H₈⁷⁺ as a cube: a lower bound from the local energy, built term by term

An electron moves around these fixed nuclei, with positions (x, y, z) in bohr:
  1: charge 1 at (1.2, 1.2, 1.2)
  2: charge 1 at (−1.2, 1.2, 1.2)
  3: charge 1 at (−1.2, −1.2, 1.2)
  4: charge 1 at (1.2, −1.2, 1.2)
  5: charge 1 at (1.2, 1.2, −1.2)
  6: charge 1 at (−1.2, 1.2, −1.2)
  7: charge 1 at (−1.2, −1.2, −1.2)
  8: charge 1 at (1.2, −1.2, −1.2)
E is the ground-state energy. In atomic units, without the constant repulsion between the nuclei, H = −∇²/2 + V, where V is the sum over the nuclei of −(charge)/(distance from the nucleus). Write Δ for ∇².
A variational calculation with many Gaussians gives E ≈ −3.3861 (computed). The task is to prove a lower bound without a basis set.

Terms that are alike share a coefficient, and are written as sums:
  Σ is over all the nuclei
  Σ_K is over the pairs (1, 2), (1, 4), (1, 5), (2, 3), (2, 6), (3, 4), (3, 7), (4, 8), (5, 6), (5, 8), (6, 7) and (7, 8), 2.4 apart
  Σ_L is over the pairs (1, 3), (1, 6), (1, 8), (2, 4), (2, 5), (2, 7), (3, 6), (3, 8), (4, 5), (4, 7), (5, 7) and (6, 8), 3.4 apart
  Σ_M is over the pairs (1, 7), (2, 8), (3, 5) and (4, 6), 4.2 apart
  Σ_T is over the triples (1, 2, 3), (1, 2, 6), (1, 4, 3), (1, 4, 8), (1, 5, 6), (1, 5, 8), (2, 1, 4), (2, 1, 5), (2, 3, 4), (2, 3, 7), (2, 6, 5), (2, 6, 7), (3, 2, 6), (3, 4, 8), (3, 7, 6), (3, 7, 8), (4, 1, 5), (4, 3, 7), (4, 8, 5), (4, 8, 7), (5, 6, 7), (5, 8, 7), (6, 5, 8) and (6, 7, 8)
  Σ_U is over the triples (1, 3, 6), (1, 3, 8), (1, 6, 8), (2, 4, 5), (2, 4, 7), (2, 5, 7), (3, 6, 8) and (4, 5, 7)
Inside a sum, a, b and d are the electron's distances from the first, second and third nucleus. So |∇a| = 1 and Δa = 2/a, and c = ∇a·∇b is the cosine of the angle between the directions to the two nuclei. Also r² = x² + y² + z².

The local energy of φ = exp(−S) is
  W = Hφ/φ = V + ΔS/2 − |∇S|²/2.
For any state ψ, integration by parts gives ⟨ψ|H − W|ψ⟩ = ∫|∇ψ − ψ∇φ/φ|²/2 ≥ 0, so E ≥ inf W (Barta's inequality). Here S must be finite inside the region. It may have cusps, but no kink across a surface, which would add a delta function to W. W is concave in the coefficients of S, so optimizing them is a convex problem with one constraint for each configuration, and only a few constraints are active. Adding a multiple of f to S changes W at the rate Δf/2 − ∇S·∇f. It can raise the best bound by at most its coefficient times the sum of these rates, weighted by the active constraints' Lagrange multipliers. Limits are for ε → 0⁺. Where W diverges, the constraint is that its leading coefficient is not negative, and the rates are those of that coefficient. The rates use the printed coefficients. Multipliers and optimized values are only computed. The multipliers add up to 1, apart from those where W diverges, and negligible ones are left out. “Proved” means that W ≥ the bound was verified for all configurations by interval arithmetic on boxes, with 1/r as a coordinate far away, and with each pole bounded through its coefficient. Proved bounds are rounded down, and the gaps and their percentages come from the bounds and E as printed.

Start with S = α Σ(a), a product of orbitals on all the nuclei. W's poles at the nuclei must not be negative, so α ≥ 1. But far away all the ∇a are parallel, so |∇S|² tends to at least 64, and the best bound is only −32. S needs each cusp only near its own nucleus.

Each new term comes from a scan of simple ones, with additive constants sized from the variational calculation. Every candidate in turn is added, with all the coefficients roughly optimized, and one is picked by how close its bound comes to the computed E, with a penalty for a long formula. The other candidates shown are sampled afterwards, favouring those that gain, but leaving out any that beat it or nearly tie. Pairs of the candidates shown are tried too, though some may be skipped. A pair is kept only if it looks clearly better than those tried that include the term picked and have no tiny coefficient. The search also tries dropping a term that it added earlier. These tries are reported only when they are adopted.

Round 1. About 90 candidates are tried for a term βf, including these:
  f = Σ_L(ln(a² + b²)), Δf = Σ_L(12/(a² + b²) − 4a²/(a² + b²)² − 4b²/(a² + b²)² − 8abc/(a² + b²)²).
  f = ln(Σ(a)), for which, with m for the sum, ∇m = Σ((1)∇a), Δm = Σ(2/a) and Δf = Δm/m − |∇m|²/m².
  f = Σ_T(1/(a + b + d)).
  f = Σ_L((a − b)²), Δf = Σ_L(12 − 4a/b − 4b/a − 4c).
  f = ln(Σ(exp(−0.8a))), for which, with m for the sum, ∇m = Σ((−0.8 exp(−0.8a))∇a), Δm = Σ((0.64 − 1.6/a) exp(−0.8a)) and Δf = Δm/m − |∇m|²/m².
  f = Σ_M(ln(a + b)), Δf = Σ_M(2/(a(a + b)) + 2/(b(a + b)) − 2(1 + c)/(a + b)²).
  f = Σ_M((a − b)²/(a + b)²), Δf = Σ_M(4(a − b)/(a(a + b)²) − 4(a − b)/(b(a + b)²) + 4(1 − c)/(a + b)² − 4(a − b)²/(a(a + b)³) − 4(a − b)²/(b(a + b)³) + 12(1 + c)(a − b)²/(a + b)⁴).
With all the coefficients optimized again:
  f | best β | bound
  Σ_L(ln(a² + b²)) | no gain (meaning under about 1% of what is left to gain)
  ln(Σ(a)) | 12 | −19.83
  Σ_T(1/(a + b + d)) | −5.0 | −6.68
  Σ_L((a − b)²) | −0.035 | −3.84
  ln(Σ(exp(−0.8a))) | −2.1 | −3.54
  Σ_M(ln(a + b)) | 6.8 | −11.80
  Σ_M((a − b)²/(a + b)²) | −1.1 | −4.25
Keep ln(Σ(exp(−0.8a))), so that S = α Σ(a) + β ln(Σ(exp(−0.8a))).
With β = −2.1 and α = 0.046, E ≥ −3.541 is proved, which leaves a gap of 0.15 to the computed E.
At the optimum, the active constraints are:
  (1) (0, 0, 0), 2.1 from nuclei 1, 2, 3, 4, 5, 6, 7 and 8: multiplier 0.66
  (2) (1.44, 1.44, 1.44), 0.42 from nucleus 1: multiplier 0.34

Round 2. About 80 candidates are tried for a term γf, including these:
  f = Σ_M((a − b)²), Δf = Σ_M(12 − 4a/b − 4b/a − 4c).
  f = ln(Σ(a)).
  f = Σ_L(1/(a² + b²)), Δf = Σ_L(−12/(a² + b²)² + 8a²/(a² + b²)³ + 8b²/(a² + b²)³ + 16abc/(a² + b²)³).
  f = Σ_U(abd/(a + b + d)²).
  f = Σ_K(1/(5 + ab)), Δf = Σ_K(−2a/(b(5 + ab)²) − 2b/(a(5 + ab)²) − 2c/(5 + ab)² + 2a²/(5 + ab)³ + 2b²/(5 + ab)³ + 4abc/(5 + ab)³).
  f = Σ_L(ab/(a + b)), Δf = Σ_L(2a/(b(a + b)) + 2b/(a(a + b)) + 2c/(a + b) − 2a(2 + c)/(a + b)² − 2b(2 + c)/(a + b)² + 4ab(1 + c)/(a + b)³).
With all the coefficients optimized again:
  f | rates at (1), (2) | weighted sum | best γ | bound
  Σ_M((a − b)²) | 16, −16 | 5.1 | 0.021 | −3.450
  ln(Σ(a)) | 0.23, −0.34 | 0.036 | 2.0 | −3.470
  Σ_L(1/(a² + b²)) | −0.54, 0.53 | −0.18 | −0.62 | −3.436
  Σ_U(abd/(a + b + d)²) | −0.14, −0.44 | −0.24 | −0.50 | −3.416
  Σ_K(1/(5 + ab)) | −0.15, 0.26 | −0.011 | −3.5 | −3.513
  Σ_L(ab/(a + b)) | 0.96, −4.3 | −0.83 | −0.13 | −3.427
Keep Σ_U(abd/(a + b + d)²), so that S = α Σ(a) + β ln(Σ(exp(−0.8a))) + γ Σ_U(abd/(a + b + d)²).
With γ = −0.5, β = −2.781 and α = 0.047, E ≥ −3.418 is proved, which leaves a gap of 0.032.
At the optimum, the active constraints are:
  (1) (0, 1.82, 0), 1.8 from nuclei 1, 2, 5 and 6: multiplier 0.74
  (2) (0, 0, 0), 2.1 from nuclei 1, 2, 3, 4, 5, 6, 7 and 8: multiplier 0.25
  (3) (1.5, 1.5, 1.5), 0.52 from nucleus 1: multiplier 0.01
  (4) (1.2 + ε, 1.2, 1.2), on nucleus 1: εW → α − 0.478β + 0.75γ − 1 (to three digits), multiplier 0.33

Round 3. About 80 candidates are tried for a term δf, including these:
  f = Σ_L((a − b)²).
  f = ln(Σ(exp(−2a))), for which, with m for the sum, ∇m = Σ((−2 exp(−2a))∇a), Δm = Σ((4 − 4/a) exp(−2a)) and Δf = Δm/m − |∇m|²/m².
  f = Σ_M(1/(a + b)), Δf = Σ_M(−2/(a(a + b)²) − 2/(b(a + b)²) + 4(1 + c)/(a + b)³).
  f = Σ_T(ln(a² + b² + d²)).
  f = Σ(1/(2 + a²)), Δf = Σ(8a²/(2 + a²)³ − 6/(2 + a²)²).
With all the coefficients optimized again:
  f | rates at (1), (2), (3), (4) | weighted sum | best δ | bound
  Σ_L((a − b)²) | −1.27, 32, −26.5, −20.4 | 0.063 | no gain
  ln(Σ(exp(−2a))) | 1.4, 1.0, −0.13, −1.9 | 0.66 | 0.031 | −3.400
  Σ_M(1/(a + b)) | 0.105, −0.223, 0.260, −0.0579 | 0.0054 | no gain
  Σ_T(ln(a² + b² + d²)) | −4.08, 12.1, −16.7, 0 | −0.16 | −0.011 | −3.415
  Σ(1/(2 + a²)) | 0.24, −0.053, 0.27, 0 | 0.17 | 0.11 | −3.404
Keep ln(Σ(exp(−2a))), so that S = α Σ(a) + β ln(Σ(exp(−0.8a))) + γ Σ_U(abd/(a + b + d)²) + δ ln(Σ(exp(−2a))).
With δ = 0.03, γ = −0.56, β = −3.013 and α = 0.039, E ≥ −3.4 is proved, which leaves a gap of 0.014.
At the optimum, the active constraints are:
  (1) (0.53, 1.85, 0.53), 1.1 from nucleus 1: multiplier 0.56
  (2) (0.57, 0.57, 0.57), 1.1 from nucleus 1: multiplier 0.4
  (3) (1.55, 1.55, 1.55), 0.61 from nucleus 1: multiplier 0.04
  (4) (1.2 + ε, 1.2, 1.2), on nucleus 1: εW → α − 0.478β + 0.75γ − 1.94δ − 1 (to three digits), multiplier 0.19

Round 4. About 80 candidates are tried for a term ηf, including these:
  f = Σ_U(ln(a + b + d)).
  f = Σ_K((a − b)²/(a + b)²), Δf = Σ_K(4(a − b)/(a(a + b)²) − 4(a − b)/(b(a + b)²) + 4(1 − c)/(a + b)² − 4(a − b)²/(a(a + b)³) − 4(a − b)²/(b(a + b)³) + 12(1 + c)(a − b)²/(a + b)⁴).
  f = ln(0.5 + r²), Δf = 6/(0.5 + r²) − 4r²/(0.5 + r²)².
  f = Σ_L(1/(2 + ab)), Δf = Σ_L(−2a/(b(2 + ab)²) − 2b/(a(2 + ab)²) − 2c/(2 + ab)² + 2a²/(2 + ab)³ + 2b²/(2 + ab)³ + 4abc/(2 + ab)³).
  f = Σ_K(ln(a² + b²)), Δf = Σ_K(12/(a² + b²) − 4a²/(a² + b²)² − 4b²/(a² + b²)² − 8abc/(a² + b²)²).
  f = Σ_L(1/(0.5 + ab)), Δf = Σ_L(−2a/(b(0.5 + ab)²) − 2b/(a(0.5 + ab)²) − 2c/(0.5 + ab)² + 2a²/(0.5 + ab)³ + 2b²/(0.5 + ab)³ + 4abc/(0.5 + ab)³).
  f = Σ(ln(0.5 + a²)), Δf = Σ(6/(0.5 + a²) − 4a²/(0.5 + a²)²).
With all the coefficients optimized again:
  f | rates at (1), (2), (3), (4) | weighted sum | best η | bound
  Σ_U(ln(a + b + d)) | −1.02, 1.44, −2.97, 0.442 | −0.030 | −0.011 | −3.3994
  Σ_K((a − b)²/(a + b)²) | 0.50, 0.54, 1.3, −5.0 | −0.40 | −0.0037 | −3.3988
  ln(0.5 + r²) | −0.67, 0.87, −1.1, 0 | −0.071 | no gain
  Σ_L(1/(2 + ab)) | 0.44, −0.26, 1.3, −2.5 | −0.28 | −0.0065 | −3.3985
  Σ_K(ln(a² + b²)) | −2.7, 4.1, −8.8, 0 | −0.22 | −0.011 | −3.3977
  Σ_L(1/(0.5 + ab)) | 0.84, −0.34, 3.4, −41 | −7.3 | −0.00051 | −3.3983
  Σ(ln(0.5 + a²)) | −1.9, 2.1, −5.1, 0 | −0.43 | −0.021 | −3.3955
Keep Σ(ln(0.5 + a²)), so that S = α Σ(a) + β ln(Σ(exp(−0.8a))) + γ Σ_U(abd/(a + b + d)²) + δ ln(Σ(exp(−2a))) + η Σ(ln(0.5 + a²)).
With η = −0.02, δ = 0.023, γ = −0.62, β = −3.08 and α = 0.0521, E ≥ −3.396 is proved, which leaves a gap of 0.0099.
At the optimum, the active constraints are:
  (1) (0.4, 0.9, 0.9), 0.91 from nucleus 1: multiplier 0.42
  (2) (1.58, 0.47, 0.47), 1.1 from nucleus 1: multiplier 0.28
  (3) (2, 0, 0), 1.9 from nuclei 1, 4, 5 and 8: multiplier 0.2
  (4) (1.42, 1.42, 1.42), 0.38 from nucleus 1: multiplier 0.1

Round 5. About 60 candidates are tried for a term ζf, including these:
  f = Σ_M(ln(a² + b²)), Δf = Σ_M(12/(a² + b²) − 4a²/(a² + b²)² − 4b²/(a² + b²)² − 8abc/(a² + b²)²).
  f = Σ(ln(1 + a)), Δf = Σ(2/(a(1 + a)) − 1/(1 + a)²).
  f = Σ_M(ln(5 + (a − b)²)), Δf = Σ_M(4(a − b)/(a(5 + (a − b)²)) − 4(a − b)/(b(5 + (a − b)²)) + 4(1 − c)/(5 + (a − b)²) + 8(a − b)²(c − 1)/(5 + (a − b)²)²).
  f = Σ_L((a − b)²/(a + b)²), Δf = Σ_L(4(a − b)/(a(a + b)²) − 4(a − b)/(b(a + b)²) + 4(1 − c)/(a + b)² − 4(a − b)²/(a(a + b)³) − 4(a − b)²/(b(a + b)³) + 12(1 + c)(a − b)²/(a + b)⁴).
  f = Σ_T(ln(a² + b² + d²)).
With all the coefficients optimized again:
  f | rates at (1), (2), (3), (4) | weighted sum | best ζ | bound
  Σ_M(ln(a² + b²)) | 0.98, −0.35, −1.2, −2.6 | −0.19 | −0.026 | −3.3935
  Σ(ln(1 + a)) | 0.73, −0.19, −0.92, −1.5 | −0.081 | −0.040 | −3.3943
  Σ_M(ln(5 + (a − b)²)) | 0.31, −0.63, −1.1, −0.84 | −0.35 | −0.014 | −3.3925
  Σ_L((a − b)²/(a + b)²) | −0.069, 0.30, 0.53, −0.50 | 0.11 | 0.022 | −3.3946
  Σ_T(ln(a² + b² + d²)) | 6.2, −1.2, −6.7, −16 | −0.67 | −0.0051 | −3.3941
Keep Σ_M(ln(5 + (a − b)²)), so that S = α Σ(a) + β ln(Σ(exp(−0.8a))) + γ Σ_U(abd/(a + b + d)²) + δ ln(Σ(exp(−2a))) + η Σ(ln(0.5 + a²)) + ζ Σ_M(ln(5 + (a − b)²)).
With ζ = −0.014, η = −0.016, δ = 0.022, γ = −0.684, β = −3.132 and α = 0.0545, E ≥ −3.3927 is proved, which leaves a gap of 0.0066.

So far, S = 0.0545 Σ(a) − 3.132 ln(Σ(exp(−0.8a))) − 0.684 Σ_U(abd/(a + b + d)²) + 0.022 ln(Σ(exp(−2a))) − 0.016 Σ(ln(0.5 + a²)) − 0.014 Σ_M(ln(5 + (a − b)²))
gives E ≥ −3.3927. The gap is 0.19% of the binding energy, −E.

The search went further. Those steps are left out, as each gained little or was not proved, but they did lead to a better bound. The best one proved is E ≥ −3.3918, which leaves a gap of 0.0057, and comes from
  S = 0.06214 Σ(a) − 3.154 ln(Σ(exp(−0.8a))) − 0.735 Σ_U(abd/(a + b + d)²) + 0.014 ln(Σ(exp(−2a))) − 0.023 Σ(ln(0.5 + a²)) − 0.033 Σ_M(ln(5 + (a − b)²)) + 0.006 Σ_M(ln(2 + (a − b)²)).